Casimir bounds for spins 1/2 and 1 on a polyhedron of 16 triangles and 2 quadrilaterals

Sites 1, 5, 11 have spin s = 1/2; sites 2, 3, 4, 6…10, 12 have spin s = 1. H = Σ J Sᵢ·Sⱼ over 28 bonds:
J = 2 on 1–2, 1–3, 1–4, 2–5, 4–5, 5–6, 5–7, 5–9, 5–10, 6–11, 10–11, 11–12
J = 1 on 2–3, 2–7, 3–4, 3–7, 3–8, 3–9, 4–9, 6–7, 6–12, 7–8, 7–12, 8–9, 8–12, 9–10, 9–12, 10–12
Bound E₀, the lowest of its 157,464 energies, by splitting H into solvable pieces.

Bounds are rounded outwards (lower ones down, upper ones up). Gaps, the slack and its shares come from the printed numbers.

If H is a sum of pieces, E₀ is at least the sum of their lowest eigenvalues. S(A) sums the spins on the sites A, so S(A)² = Σ s(s+1) + 2Σ Sᵢ·Sⱼ. Two such spins of sizes a and b, coupled to c (written a ⊗ b → c), have S(A)·S(B) = [c(c+1) − a(a+1) − b(b+1)]/2. Images are under the 4 symmetries generated by (2 4)(6 10)(7 9) and (1 11)(2 6)(3 12)(4 10).

Minimizing each bond, E₀ ≥ −12×2×(1/2)×(1 + 1) − 16×1×(1 + 1) = −56. That would need S₃·S(1,2,4,7,8,9) = −1 − 5×2 = −11, below its minimum −6.5.

A star is a site with some of its neighbours. A linear program shares the couplings among stars:
  0.5 S₃·S(1,2,4,7,8,9) ≥ −0.5×1×(11/2 + 1) = −3.25; likewise S₁₂·S(6…11)
  1.5 S₅·S(2,4,6,7,9,10) ≥ −1.5×(1/2)×(6 + 1) = −5.25
  0.5 S₇·S(2,3,5,6,8,12) ≥ −0.5×1×(11/2 + 1) = −3.25; likewise S₉·S(3,4,5,8,10,12)
  0.5 S₂·S(1,3,5,7) ≥ −0.5×1×(3 + 1) = −2; likewise S₄·S(1,3,5,9), S₆·S(5,7,11,12) and S₁₀·S(5,9,11,12)
  0.5 S₈·S(3,7,9,12) ≥ −0.5×1×(4 + 1) = −2.5
  1.5 S₁·S(2,3,4) ≥ −1.5×(1/2)×(3 + 1) = −3; likewise S₁₁·S(6,10,12)
Pairs in several pieces get their full J: 1.5 + 0.5 = 2 on 1–2, 1–3, 2–5, 5–7; 2×0.5 = 1 on 2–3, 2–7, 3–7, 3–8, 7–8 (and pairs equivalent by symmetry). So E₀ ≥ −2×3.25 − 5.25 − 2×3.25 − 4×2 − 2.5 − 2×3 = −34.75. No weights do better: ⟨Sᵢ·Sⱼ⟩ = −0.75 on 1–2; −0.5 on 1–3, 5–7; −1.1875 on 2–3; −0.625 on 2–5; −1.4375 on 2–7; −1.0625 on 3–7; −1.5 on 3–8; −1 on 7–8 (and images) obeys all such inequalities at this energy. But it makes S(2,3,7)² = 6 + 2×(−1.1875 − 1.4375 − 1.0625) = −1.375, below its minimum 0.

Adding triangles:
  0.5 S₅·S(2,4,6,7,9,10) ≥ −0.5×(1/2)×(6 + 1) = −1.75
  0.5 S₅·S(2,4,6,7,10) ≥ −0.5×(1/2)×(5 + 1) = −1.5; likewise S₅·S(2,4,6,9,10)
  S₁·S(2,3,4) ≥ −(1/2)×(3 + 1) = −2; likewise S₁₁·S(6,10,12)
  0.5 S₁·S(2,4) ≥ −0.5×(1/2)×(2 + 1) = −0.75; likewise S₁₁·S(6,10)
  0.25 S(1,2,3)² ≥ 0.25×(1/2)×(3/2) = 0.1875; likewise S(1,3,4)², S(6,11,12)² and S(10,11,12)²
  0.25 S(2,3,7)² ≥ 0; likewise S(3,4,9)², S(6,7,12)² and S(9,10,12)²
  0.25 S(2,5,7)² ≥ 0.25×(1/2)×(3/2) = 0.1875; likewise S(4,5,9)², S(5,6,7)² and S(5,9,10)²
  0.25 S(3,7,8)² ≥ 0; likewise S(3,8,9)², S(7,8,12)² and S(8,9,12)²
Pairs in several pieces get their full J: 1 + 2×0.5 = 2 on 1–2, 1–3; 2×0.5 = 1 on 2–3, 2–7, 3–7, 3–8, 7–8; 4×0.5 = 2 on 2–5, 5–7 (and pairs equivalent by symmetry). Subtract the squares' s(s+1) terms, 2×0.75 + 10×2 = 21.5. So E₀ ≥ −1.75 − 2×1.5 − 2×2 − 2×0.75 + 4×0.1875 + 4×0.1875 − 21.5 = −30.25. Bicliques such as S(3,5)·S(2,4,7,9) gain nothing.

Any state's mean energy bounds E₀ from above. A collinear state with 2, 4, 6, 8, 10 down frustrates 1–3, 3–7, 3–9, 5–7, 5–9, 7–12, 9–12, 11–12 and gives −20×1 + 8×1 = −12. In a coupled state Sᵢ acts as gᵢS(A) (projection theorem), with g = 1 at first. Joining A to B adds the energy K times the product S(A)·S(B), where K = Σ J gᵢgⱼ over the bonds between them:
  Align S(2,4) to 2: g = 1/2.
  Align S(3,5,12) to 5/2: g = 1/5 for s = 1/2 and 2/5 for s = 1.
  Align S(6,10) to 2: g = 1/2.
  Align S(7,9) to 2: g = 1/2.
  S(6,10) with S₁₁, 2 ⊗ 1/2 → 3/2: product (3.75 − 6 − 0.75)/2 = −1.5, K = 2×2×(1/2) = 2, energy −3; g scales by (6 − 1.5)/3.75 = 6/5 and −1/5.
  S₁ with S(2,4), 1/2 ⊗ 2 → 3/2: product (3.75 − 0.75 − 6)/2 = −1.5, K = 2×2×(1/2) = 2, energy −3; g scales by (0.75 − 1.5)/3.75 = −1/5 and 6/5.
  S(1,2,4) with S(6,10,11), 3/2 ⊗ 3/2 → 3: product (12 − 3.75 − 3.75)/2 = 2.25, K = 0, energy 0; g scales by 1/2 and 1/2.
  S(3,5,12) with S(7,9), 5/2 ⊗ 2 → 5/2: product (8.75 − 8.75 − 6)/2 = −3, K = 4×1×(2/5)×(1/2) + 2×2×(1/5)×(1/2) = 1.2, energy −3.6; g scales by (8.75 − 3)/8.75 = 23/35 and 12/35.
  S(1,2,4,6,10,11) with S₈, 3 ⊗ 1 → 4: product (20 − 12 − 2)/2 = 3, K = 0, energy 0; g scales by (12 + 3)/20 = 3/4 and 1/4.
  S(1,2,4,6,8,10,11) with S(3,5,7,9,12), 4 ⊗ 5/2 → 3/2: product (3.75 − 20 − 8.75)/2 = −12.5, K = 2×2×(−3/40)×(46/175) + 4×1×(9/40)×(46/175) + 4×2×(23/175)×(9/40) + 4×1×(6/35)×(9/40) + 2×1×(1/4)×(46/175) + 2×1×(6/35)×(1/4) = 134/175, energy −67/7.
So E₀ ≤ −2×3 − 3.6 − 67/7 = −671/35, with S = 3/2.

method | certified E₀ | relative gap to −20.403
28 bonds | ≥ −56.000 | 174%
+ 348 stars | ≥ −34.750 | 70%
+ 16 triangles | ≥ −30.250 | 48%
+ 50 bicliques | ≥ −30.250 | 48%
+ mixtures of S(A)², S(B)², S(A)·S(B) on pairs, ≤ 6 connected sites, stars or bicliques (0.2 s) | ≥ −22.328 | 9.4%
SDP, ⟨O†O⟩ ≥ 0 for O linear in the spins (25 moments, <0.1 s) | ≥ −33.111 | 62%
SDP, O quadratic (594 moments, 0.4 s) | ≥ −20.993 | 2.9%
collinear | ≤ −12.000 | 41%
coupled | ≤ −19.171 | 6.0%
matrix-product state (80 multiplets kept, S = 3/2, 1 s) | ≤ −20.403 | 0

Uncertified ⟨Sᵢ·Sⱼ⟩, averaged over images, in the matrix-product state (coupled state in brackets): −0.684 (−0.750) on 1–2, 0.030 (0.246) on 1–3, −0.675 (−0.739) on 2–3, −0.532 (−0.370) on 2–5, −0.636 (−0.482) on 2–7, −0.642 (−0.600) on 3–7, −0.679 (−0.821) on 3–8, −0.028 (−0.300) on 5–7, −0.755 (−0.536) on 7–8. The last split's slack, −20.403 + 30.25 = 9.847, divides among its pieces by how far their means in that state (from unrounded correlations) exceed their minima:
piece | mean | minimum | share with images
0.25 S(2,3,7)² | 0.52 | 0 | 21%
0.25 S(3,7,8)² | 0.46 | 0 | 19%
0.25 S(2,5,7)² | 0.59 | 0.1875 | 16%
0.25 S(1,2,3)² | 0.52 | 0.1875 | 14%
S₁·S(2,3,4) | −1.34 | −2 | 13%
0.5 S₅·S(2,4,6,7,10) | −1.08 | −1.5 | 9%
0.5 S₅·S(2,4,6,7,9,10) | −1.09 | −1.75 | 7%
0.5 S₁·S(2,4) | −0.684 | −0.75 | 1%